The best shape of cluster for the spinless t–V model on the simple cubic lattice at n = 1/2

Spinless fermions move on an infinite three-dimensional lattice. The bond vectors, in the lattice basis, are (1,0,0), (0,1,0), (0,0,1). Each site has six bonds.

  H = Σ_bonds [−t T_ij + V q_i q_j],

with T_ij = c†_i c_j + h.c. and q_i = n_i − ½. Here t = 1 and V = 1.5. There are n = 1/2 fermions per site, and e is the ground-state energy per site.

Which of these clusters of nine sites gives the highest lower bound on e? Sites are named by position, so 100 is the site at (1,0,0).
  (a) 002 003 011 102 110 111 112 121 211
  (b) 021 101 111 120 121 122 131 141 221
  (c) 000 001 002 010 011 101 110 120 121
  (d) 010 011 012 021 100 110 112 121 122
  (e) 011 012 020 101 110 111 120 121 211
  (f) 010 011 012 100 101 110 111 121 122
  (g) 000 001 002 010 011 012 100 101 111
  (h) 000 001 002 010 011 012 100 101 102
  (i) 000 001 002 010 011 100 101 110 111

Bounds are rounded outwards (lower ones down, upper ones up). Gaps come from the printed numbers.

Averaging a ground state over the lattice's symmetries keeps its energy and gives equivalent terms equal means. So if a cluster operator h has the same total coefficient, for each type of term, as one cell of H, then e = ⟨h⟩, which is at least the lowest level λ of h over all sectors of particle number. Particle–hole symmetry makes a chemical potential unnecessary. A cluster's means refer to the lowest state of h, or to a mixture if there are several. A cell has three bonds, so with the sites numbered as listed, equal weights are:
cluster | bonds | shape | weight of a bond | of a site
(a) | 12 14 36 47 56 67 68 69 | tree | 3/8 | 1/9
(b) | 15 23 35 45 56 57 59 78 | tree | 3/8 | 1/9
(c) | 12 14 23 25 26 45 47 78 89 | 4-ring, five dangling sites | 1/3 | 1/9
(d) | 12 16 23 24 37 48 56 79 89 | 6-ring, three dangling sites | 1/3 | 1/9
(e) | 12 16 37 46 56 57 68 69 78 | 4-ring, five dangling sites | 1/3 | 1/9
(f) | 12 16 23 27 45 46 57 67 78 89 | two 4-rings, three dangling sites | 3/10 | 1/9
(g) | 12 14 17 23 25 28 36 45 56 59 78 89 | four 4-rings | 1/4 | 1/9
(h) | 12 14 17 23 25 28 36 39 45 56 78 89 | four 4-rings | 1/4 | 1/9
(i) | 12 14 16 23 25 27 45 48 59 67 68 79 89 | six 4-rings, one dangling site | 3/13 | 1/9

Upper bounds come from trial states. Uncorrelated sites, filled at random, have energy 0. A Hartree–Fock state in a doubled cell (densities that differ by up to 0.85 on equivalent sites) gives e ≤ −1.4718. Separate rods holding 13/18 of the bonds, in matrix-product states of bond dimension 50, give e ≤ −1.1676. A gap is the distance from a lower bound to −1.4718, relative to the energy 1.4718 gained over the uncorrelated sites.

N lists the particle numbers in one optimal mixture, with uncertified probabilities.
cluster | equal weights | optimized weights | gap | N | seconds
(a) | −2.1754 | −1.8239 | 24% | 1 (0.01), 2 (0.07), 3 (0.41), 4 (0.01), 5 (0.01), 6 (0.41), 7 (0.07), 8 (0.01) | 0.2
(b) | −2.1442 | −1.7068 | 16% | 2 (0.15), 3 (0.35), 6 (0.35), 7 (0.15) | <0.1
(c) | −2.1360 | −1.9274 | 31% | 2 (0.05), 3 (0.42), 4 (0.03), 5 (0.03), 6 (0.42), 7 (0.05) | 0.2
(d) | −2.4309 | −2.2222 | 51% | 4 (0.495), 5 (0.495), others (0.010) | 0.2
(e) | −2.0836 | −1.7968 | 22% | 2 (0.07), 3 (0.43), 6 (0.43), 7 (0.07) | 0.2
(f) | −2.1647 | −1.8986 | 29% | 4 (0.50), 5 (0.50) | 0.4
(g) | −1.9812 | −1.8314 | 24% | 4 (0.50), 5 (0.50) | 0.3
(h) | −1.9456 | −1.8092 | 23% | 4 (0.50), 5 (0.50) | <0.1
(i) | −1.8892 | −1.8520 | 26% | 4 (0.50), 5 (0.50) | 0.1

Cluster (b) is best after optimization, while with equal weights (i) is best. More bonds do not settle it: (i) has 13, against 8 in (b). Reweighting helps (b) most, by 0.4374.

The weights of (d) round to
  h = −0.92 T_12 − 0.07 T_16 − 1.81(T_23 + T_24)/2 − 0.18(T_37 + T_48)/2 − 0.01 T_56 − 0.01(T_79 + T_89)/2 + 1.44 q_1 q_2 − 0.02 q_1 q_6 + 3.01(q_2 q_3 + q_2 q_4)/2 − 0.16(q_3 q_7 + q_4 q_8)/2 + 0.07 q_5 q_6 + 0.16(q_7 q_9 + q_8 q_9)/2.
With 0, 1, 2, … fermions the lowest levels are about 1.12, −2.09, −2.173, −2.222, −2.222, −2.222, −2.222, −2.173, −2.09, 1.12. The proved minimum gives e ≥ −2.2224. A separate certificate, not shown, has less rounded coefficients, and its own minimum over all particle numbers gives −2.2222.

The weights of (e) round to
  h = −0.06 T_12 − 0.54 T_16 − 1.24(T_46 + T_69)/2 − 0.94(T_56 + T_68)/2 − 0.22(T_57 + T_78)/2 − 0.03 q_1 q_2 + 0.89 q_1 q_6 + 0.01 q_3 q_7 + 0.38(q_4 q_6 + q_6 q_9)/2 + 3.35(q_5 q_6 + q_6 q_8)/2 − 0.1(q_5 q_7 + q_7 q_8)/2.
The levels are about 1.12, −1.787, −1.797, −1.797, −1.794, −1.794, −1.797, −1.797, −1.787, 1.12. The proved minimum gives e ≥ −1.7971. A separate certificate with less rounded coefficients gives −1.7968.

For (b), h is the sum over rows of the coefficient times the average of the operators.
operators | equal share | mean at equal shares (uncertified) | optimized coefficient, rounded
T_ij, total −3:
  T_15, T_45, T_56, T_59 | 1/2 | 0.40 | −2.11
  T_23, T_78 | 1/4 | 0.95 | −0.15
  T_35, T_57 | 1/4 | 0.23 | −0.74
q_i q_j, total 4.5:
  q_1 q_5, q_4 q_5, q_5 q_6, q_5 q_9 | 1/2 | −0.15 | 0.93
  q_2 q_3, q_7 q_8 | 1/4 | −0.24 | −0.06
  q_3 q_5, q_5 q_7 | 1/4 | −0.06 | 3.63
The levels are about 1.12, −1.706, −1.707, −1.707, −1.65, −1.65, −1.707, −1.707, −1.706, 1.12. The proved minimum gives e ≥ −1.7071. A separate certificate with less rounded coefficients gives −1.7068. Equal weights let ⟨T_23⟩ exceed ⟨T_35⟩ by 0.72, and the optimum brings both to about 0.32.

The gap 0.2350 of (b) splits among the terms of H by the difference of their uncertified means:
term | coefficient per site | mean in the bound | in the best trial state | part of the gap
T_ij | −3 | 0.3238 | 0.2066 | 0.352
q_i q_j | 4.5 | −0.1634 | −0.1894 | −0.117

Two shapes can share H, each adding its own λ. Pairing (b) with (a), (c), (d), (e), (f), (g), (h) or (i) gains nothing at this precision.

Result: −1.7068 ≤ e ≤ −1.4718, a gap of 16%. The lower bound comes from the separate certificate for cluster (b).

With V tripled, the optimized bounds become (a) −3.6605, (b) −3.6001, (c) −3.7039, (d) −3.8415, (e) −3.6381, (f) −3.6526, (g) −3.6114, (h) −3.6352 and (i) −3.6412, so the lead is unchanged.